Lowest level of an octomino with attractive walls

A B C · ·
D E F G H

In the union of these 8 unit squares, a particle has the energy ∫|∇ψ|² + ∮αψ², so that ∂ψ/∂n + αψ = 0 on the boundary. Here α = −1 on every wall. Bound the lowest eigenvalue λ, in the continuum. How does λ respond to a change of one wall?

Bounds are rounded outwards (lower ones down, upper ones up). Gaps come from the printed bounds.

A constant ψ gives λ ≤ (−1×14)/8 = −7/4. Along a straight run of squares, the energy per unit probability is at least the lowest level of an interval with the same length and end coefficients.

direction | runs | length | α at the ends | level ≥
along x | ABC | 3 | −1, −1 | −1.1691
along x | DEFGH | 5 | −1, −1 | −1.0257
along y | AD, BE, CF | 2 | −1, −1 | −1.4393
along y | G, H | 1 | −1, −1 | −2.3821

No square's two runs are cheaper than G's, so slicing gives λ ≥ −3.4078.

From above, try a piecewise bilinear ψ with these corner values:

 0  0  0  1  ·  ·
 0  0  0  1  6 17
 0  0  1  2  6 17

Summed over A to H, ∫|∇ψ|² = (0 + 0 + 6 + 0 + 4 + 12 + 124 + 726)/6 = 436/3 and ∫ψ² = (0 + 0 + 12 + 0 + 4 + 42 + 568 + 5124)/36 = 2875/18. The integral of ψ² is 1828/3 where α = −1. So λ ≤ −8352/2875 ≤ −2.905.

Hersch's method gives each shared edge its own number p, and adds p∫ψ² over that edge to the energy on one side and −p∫ψ² on the other, which changes nothing in total. Each square then separates into intervals with these Robin coefficients at their ends (α at walls), and λ is at least the lowest square's level. The table gives each interval's two coefficients and its ground state, with rounded constants and coordinates measured within the square, and adds up the exact levels, each rounded down.

square | x ends: ground state | y ends: ground state | level ≥
A | (−1, −0.51): cosh(1.35(1−x) − 0.40) | (−0.16, −1): cosh(1.24y − 0.13) | −1.8221 − 1.5432 = −3.3653
B | (0.51, −1.16): cosh(1.24x + 0.44) | (−0.5, −1): cosh(1.35y − 0.39) | −1.5466 − 1.8130 = −3.3596
C | (1.16, −1): sinh(0.976x + 1.2) | (−1.02, −1): cosh(1.55(1−y) − 0.77) | −0.9522 − 2.4106 = −3.3628
D | (−1, −0.7): cosh(1.42(1−x) − 0.54) | (−1, 0.16): cosh(1.16(1−y) + 0.14) | −2.0113 − 1.3472 = −3.3585
E | (0.7, −1.42): cosh(1.47x + 0.52) | (−1, 0.5): cosh(1.09(1−y) + 0.50) | −2.1728 − 1.1833 = −3.3561
F | (1.42, −1.53): cosh(1.54x + 1.6) | (−1, 1.02): sinh(0.997(1−y) + 2.2) | −2.3580 − 0.9938 = −3.3518
G | (1.53, −1.05): sinh(0.990x + 0.77) | (−1, −1): cosh(1.54y − 0.77) | −0.9792 − 2.3821 = −3.3613
H | (1.05, −1): sinh(0.992x + 1.8) | (−1, −1): cosh(1.54y − 0.77) | −0.9846 − 2.3821 = −3.3667

Hence λ ≥ −3.3667, set by H. Subdividing tightens this. Each row below uses the optimal p on its grid for the lower bound, and Rayleigh–Ritz with piecewise biquadratic functions for the upper one. Graded parts grow as 1:3:5:… from both ends.

parts per side | numbers p | functions | lower | upper | gap/(−upper) | time
1 | 9 | 47 | −3.3660 | −3.3597 | 0.19% | 7 ms
2 equal | 50 | 157 | −3.3638 | −3.3617 | 0.062% | 10 ms
4 graded | 228 | 569 | −3.36279 | −3.36225 | 0.016% | 0.1 s
8 graded | 968 | 2161 | −3.36248 | −3.36234 | 0.0042% | 80 ms
16 graded | 3984 | 8417 | −3.362393 | −3.362358 | 0.0010% | 0.4 s

With a single wall changed, the same two methods give these enclosures of λ, for each of the six walls.

wall | α | lower | upper
top of GH | −1 → 0 | −2.491 | −2.490
top of ABC | −1 → 0 | −3.361 | −3.360
right of C | −1 → 0 | −3.360 | −3.359
right of H | −1 → 0 | −2.484 | −2.483
left of AD | −1 → 0 | −3.363 | −3.362
bottom of DEFGH | −1 → 0 | −2.423 | −2.422